Stretching zero-point energy of ClHgBr

Consider the 2 bonds of ClHgBr, leaving out all other motion: 1 is Hg–Cl (2.294 Å, a = 1.47 Å⁻¹); 2 is Hg–Br (2.415 Å, a = 1.43 Å⁻¹). With Δrᵢ a bond's extension and aᵢ its Morse parameter, let xᵢ = aᵢΔrᵢ ∈ ℝ, pᵢ = −i∂/∂xᵢ and yᵢ = 1 − exp(−xᵢ). Wilson's kinetic matrix and B3LYP/def2-TZVPP force constants, rounded and without couplings under 0.4%, give symmetric matrices g and f. In cm⁻¹, H = p·gp + y·fy, with

p·gp = 1.22p₁² + 0.607p₂² − 0.35p₁p₂,
y·fy = 26600y₁² + 25600y₂².

Bound its lowest eigenvalue E. All claims are about this model, not about experiment.

Bounds, including any figure marked "at least" or "at most", are rounded outwards (lower ones down, upper ones up); within lower bounds, ε and d·η/2 are rounded up, and the bonds' energies down. The percentages below come from the printed numbers.

Uncoupled, each bond would be a Morse oscillator with energy √(gᵢᵢfᵢᵢ) − gᵢᵢ/4, in all 179.839 + 124.505 = 304.344. Since |2gᵢⱼpᵢpⱼ| ≤ ε(gᵢᵢpᵢ² + gⱼⱼpⱼ²) for ε = |gᵢⱼ|/√(gᵢᵢgⱼⱼ), and likewise for f, paying for the cross terms leaves the shares (0.796, 0.796) of the gᵢᵢ and (1, 1) of the fᵢᵢ. So E ≥ 160.47 + 111.09 = 271.56, and with one quantum in bond 2 the next level is at least 493.03.

Completing a square with any vector field F(x) gives p·gp ≥ div F − F·g⁻¹F. Take F = N(y − η) for a matrix N with diagonal d, so that div F = Σdᵢ(1 − yᵢ), and put η = f⁻¹d/2. What remains is a quadratic form, and

E ≥ tr N − d·η/2 whenever f − Nᵀg⁻¹N ⪰ 0.

For N = diag(163.8, 108.7) that matrix has the pivots 3660, 29.8, and E ≥ 272.5 − 0.37. The choice N = √(gf) makes the matrix vanish. Its trace is half the sum of the harmonic frequencies 239.9, 366.6, which before their rounding is at least 303.2573. It has d = (179.51, 123.74) and η = (0.00337, 0.00242), whose unrounded values give d·η/2 ≤ 0.4525. A rounded version that passes the test exactly is N = [179.51, −14.77; −15.35, 123.74], which gives 302.7976.

From above, take the product of exp(−bᵢ(1 − mᵢ)xᵢ + bᵢyᵢ), with b = (147.7, 205.4) and means ⟨y⟩ = m = (0.00339, 0.00243). Its energy is 151.98 (kinetic) + 151.91 (variances) + 0.46 (m·fm). Ritz's method multiplies it by polynomials in y. Each distance below is to the best opposite bound, 302.806424 or 302.806437, relative to the anharmonic correction 0.4525.

method | bound | distance | time
N diagonal | ≥ 272.13 | 6780% | 20 ms
N full (4 entries) | ≥ 302.8048 | 0.36% | 2 ms
degree 0 (1 function) | ≤ 304.4 | 352% | 10 ms
degree 2 (6 functions) | ≤ 302.818 | 2.6% | 9 ms
degree 4 (15 functions) | ≤ 302.80656 | 0.030% | 9 ms
degree 6 (28 functions) | ≤ 302.806437 | 0.0029% | 10 ms

Temple's inequality, with the variance 0.002109 at degree 6 and the next level's bound 493.03, gives E ≥ 302.806424. That beats the full N. So 302.806424 ≤ E ≤ 302.806437 for ClHgBr, and the uncoupled value is too high by at least 1.5.

Relative to the diagonal, bonds 1 and 2 are coupled by −0.203 in g and 0 in f, and their y's have correlation −0.101 in the Ritz state. Ignoring it costs at most 31 from below (N diagonal) and at most 1.6 from above (a product).

Gaps and ratios use the printed bounds unless stated. Intermediate decimals and uncertified values are each rounded from full precision. The final lower bound is from Temple's inequality. The rounded N that is printed proves less.